24 strictly correlated electrons in a dome-shaped dot with a Gaussian core

In the continuous plane, 24 electrons have a density ρ that is the sum of a part ∝ exp(−r²), holding 1, and a part ∝ (1 − r²/16) for r < 4, holding 23. Pairs at distance d repel with w = 1/d. V is the least mean repulsion of any plan, a joint distribution of the 24 positions with density ρ.

Bounds on V and on integrals are rounded outwards (lower ones down, upper ones up), and percentages come from the printed numbers unless stated otherwise. The tangent's constant term is rounded down.

For a closed-form bound, project each position stereographically to a unit vector X in three dimensions, with r = 1.7 on the equator. Then 1/d = cc′/|X − X′| for c² = 3.4/(2.89 + r²). By its tangent in |X − X′|² near 1.45², 1/|X − X′| is at least 0.7064 + 0.328 X·X′. The pair sums are squares of Σc and ΣcX less self-terms, and a mean square is at least the squared mean. With ∫ρc ≥ 17.02, ∫ρc² ≤ 12.81 and |∫ρcX| ≥ 0.26, this gives V ≥ ½[0.7064(17.02² − 12.81) + 0.328(0.26² − 12.81)] ≥ 95.

Upper bounds. The mean number N(r) within r is 1, 2, … at r = 0.518, 0.746, 0.930, 1.09, 1.24, 1.38, 1.51, 1.64, 1.76, 1.88, 1.99, 2.11, 2.22, 2.33, 2.45, 2.56, 2.68, 2.80, 2.92, 3.05, 3.20, 3.36, 3.56. Cut ρ into 2400 thin annuli of equal weight, deal them into 100 equally likely configurations, optimize each one's angles and rotate it at random. Placing electrons at N(r) = t, 1 + t, 2 + t, … for 0 < t < 1 gives V ≤ 115.496, the zigzag t, 2 − t, 2 + t, 4 − t, 4 + t, … gives 115.455, and annealing the deal gives 115.310 (15 s).

Lower bounds. Suppose w ≥ g = u(r) + u(r′) + Σ_{l≤L} K_l(r, r′) cos lθ at all radii and mutual angles θ, where each kernel K_l is positive semidefinite. Summed over all pairs and self-pairs, its term is a sum of squared multipole moments, which average at least those of ρ (zero for l > 0). So V ≥ 23∫ρu + ½∬ρρK₀ − ½Σ∫ρK_l(r, r). A semidefinite program finds g in 22 radial splines, and interval arithmetic checks it everywhere, lowering it slightly where needed. Gaps to the best plan are relative to its repulsion:
L | unknowns | V ≥ | gap | time | g at r = r′ = 2.1
0 | 253 | 74.684 | 35% | 3 s | 0.238
1 | 506 | 97.021 | 16% | 6 s | 0.336 + 0.156 cos θ
2 | 759 | 106.265 | 7.8% | 7 s | 0.395 + 0.243 cos θ + 0.085 cos 2θ
3 | 1012 | 110.709 | 4.0% | 7 s | 0.436 + 0.302 cos θ + 0.134 cos 2θ + 0.050 cos 3θ
4 | 1265 | 112.971 | 2.0% | 8 s | 0.465 + 0.348 cos θ + 0.173 cos 2θ + 0.083 cos 3θ + 0.030 cos 4θ
6 | 1771 | 114.749 | 0.49% | 13 s | 0.503 + 0.410 cos θ + 0.224 cos 2θ + 0.125 cos 3θ + 0.066 cos 4θ + 0.032 cos 5θ + 0.011 cos 6θ
8 | 2277 | 115.158 | 0.13% | 19 s | 0.521 + 0.441 cos θ + 0.251 cos 2θ + 0.148 cos 3θ + 0.086 cos 4θ + 0.047 cos 5θ + 0.024 cos 6θ + 0.010 cos 7θ + 0.003 cos 8θ
12 | 3289 | 115.208 | 0.088% | 43 s | 0.526 + 0.450 cos θ + 0.260 cos 2θ + 0.156 cos 3θ + 0.093 cos 4θ + 0.053 cos 5θ + 0.029 cos 6θ + 0.014 cos 7θ + 0.006 cos 8θ + 0.002 cos 9θ
Terms of g under 0.0005 in size are left out.

So 115.208 ≤ V ≤ 115.310. What follows is uncertified. In the best plan, multipole fluctuations account for 3% of the unrounded gap (l = 0), 5% (l = 1), 3% (l = 2), 4% (l = 3), 3% (l = 4) and 3% (l = 6). The rest is any other l, w − g on the plan's pairs, and discretization.

The bound's derivative approximates the Kantorovich potential v = δV/δρ; a trap −v would balance the repulsion. The last three columns are averages over the best plan, for an electron at r and for the count within r:
r | N(r) | ρ | v − v(3.8) | r² × outward force | distance to nearest neighbour | count's variance
0.23 | 0.20 | 1.2 | 7.37 | 0.03 | 0.97 | 0.2
0.4 | 0.61 | 1.2 | 7.25 | 0.13 | 0.95 | 0.2
0.95 | 3.12 | 0.99 | 6.53 | 1.56 | 0.97 | 0.1
1.3 | 5.42 | 0.88 | 5.87 | 3.45 | 1.0 | 0.7
1.7 | 8.50 | 0.77 | 5.00 | 6.67 | 1.1 | 1.2
2 | 11.04 | 0.69 | 4.28 | 9.91 | 1.2 | 0.9
2.3 | 13.69 | 0.61 | 3.52 | 13.77 | 1.2 | 0.5
2.5 | 15.46 | 0.56 | 2.99 | 16.65 | 1.3 | 0.7
2.8 | 18.02 | 0.47 | 2.21 | 20.18 | 1.3 | 0.7
3.2 | 21.02 | 0.33 | 1.23 | 23.24 | 1.5 | 0.5
3.7 | 23.52 | 0.13 | 0.187 | 25.17 | 1.6 | 0.2
3.8 | 23.78 | 0.089 | 0 | 25.35 | 1.7 | 0.2

How closely the rounded series for g follow w at r = r′ = 2.1 (rounded and not yet lowered, they can slightly exceed it):
θ | w | L = 1 | L = 2 | L = 4 | L = 12
15° | 1.824 | 0.487 | 0.703 | 1.025 | 1.348
30° | 0.920 | 0.471 | 0.648 | 0.838 | 0.909
45° | 0.622 | 0.446 | 0.567 | 0.622 | 0.621
60° | 0.476 | 0.414 | 0.474 | 0.455 | 0.476
75° | 0.391 | 0.376 | 0.384 | 0.362 | 0.390
90° | 0.337 | 0.336 | 0.310 | 0.322 | 0.336
105° | 0.300 | 0.296 | 0.258 | 0.299 | 0.299
120° | 0.275 | 0.258 | 0.231 | 0.273 | 0.275
150° | 0.246 | 0.201 | 0.227 | 0.235 | 0.246
180° | 0.238 | 0.180 | 0.237 | 0.237 | 0.239

Each program's dual is a relaxed pair distribution. In any plan 24 + 2⟨Σ_{i<j} cos lθ⟩ is a mean square, but these distributions need to keep it nonnegative only for l ≤ L:
l | L = 1 | L = 2 | L = 4 | L = 12 | plan
1 | 0.1 | 0.2 | 0.1 | 0.2 | 0.2
2 | −519 | 0.3 | 0.6 | 0.4 | 0.4
3 | 92 | −505 | 2.2 | 0.8 | 1.2
4 | 548 | 106 | 0.6 | 7 | 5
5 | −84 | 68 | −436 | 4 | 4
6 | −471 | 512 | 135 | 1.9 | 3